Ground state of 4 logarithmic charges on the half-line x > −1 beside 2 fixed charges

4 classical unit charges move on the half-line x > −1, with the pair energy −ln|x − x′|. Each also has the energy U(x) = x − 3 ln|x + 1| − 5 ln|x|, from a uniform field, a charge 3 fixed at −1 and a charge 5 fixed at 0. Find the lowest energy E₀, and how many charges lie on each side of 0.

Bounds, including the cost of any other n, are rounded outwards (lower ones down, upper ones up). Gaps come from the printed bounds.

With the order fixed, and the number n of charges left of 0, every term is convex, so the energy lies above its tangent plane and a stationary point is that sector's minimum. Following Stieltjes, let y = Π(x − x_i). The force on x_i from the other mobile charges is y″/(2y′), and must equal U′ = 1 − 3/(x + 1) − 5/x. So (x² + x)y″ + (−2x² + 14x + 10)y′ vanishes at all 4 zeros of y, and is a multiple of y. The leading power fixes the factor as −8x + λ, with λ still free.

Moving −8xy to the left leaves a tridiagonal eigenvalue problem for λ:
1 ↦ 8x
x ↦ 6x² + 14x + 10
x² ↦ 4x³ + 30x² + 22x
x³ ↦ 2x⁴ + 48x³ + 36x²
x⁴ ↦ 68x⁴ + 52x³
The leading minors of λ minus this matrix, by the three-term recursion, are
λ
λ² − 14λ − 80
λ³ − 44λ² + 208λ + 2400
λ⁴ − 92λ³ + 2176λ² − 5568λ − 103680
λ⁵ − 160λ⁴ + 8328λ³ − 148960λ² + 253312λ + 6800640

The last has 5 real roots. Each gives a y with a different n, as isolating its zeros in interval arithmetic shows, so every sector is covered. Σx and E use the unrounded zeros.
λ | Σx | zeros | n | E, at least
−5.263 | 36.632 | 4.517, 7.15, 10.34, 14.625 | 0 | −42.455718
11.61 | 28.195 | −0.662, 5.93, 9.282, 13.645 | 1 | −32.0164
30.189 | 18.906 | −0.754, −0.526, 7.804, 12.382 | 2 | −16.6276
50.589 | 8.706 | −0.808, −0.633, −0.428, 10.574 | 3 | 3.8447
72.876 | −2.438 | −0.844, −0.702, −0.537, −0.355 | 4 | 29.7095
Each sector attains its E, so −42.455718 ≤ E₀ ≤ −42.455717, with n = 0. Any other n costs at least 10 more. For n = 0, y ≈ x⁴ − 36.63x³ + 474.8x² − 2571x + 4884.

Cluster bounds, for comparison. Averaging over all subsets of m charges, E is 12/(m(m − 1)) times the mean energy of a subset in the weaker field tU, with t = (m − 1)/3. The same equation gives a subset's minimum. The last column is the gap per pair, relative to the unit coupling.
m | t | best positions | minimum | factor | lower bound | gap
2 | 1/3 | 5.387, 12.928 | −7.47583 | 6 | −44.855 | 40%
3 | 2/3 | 4.815, 8.65, 14.008 | −21.62758 | 2 | −43.256 | 13%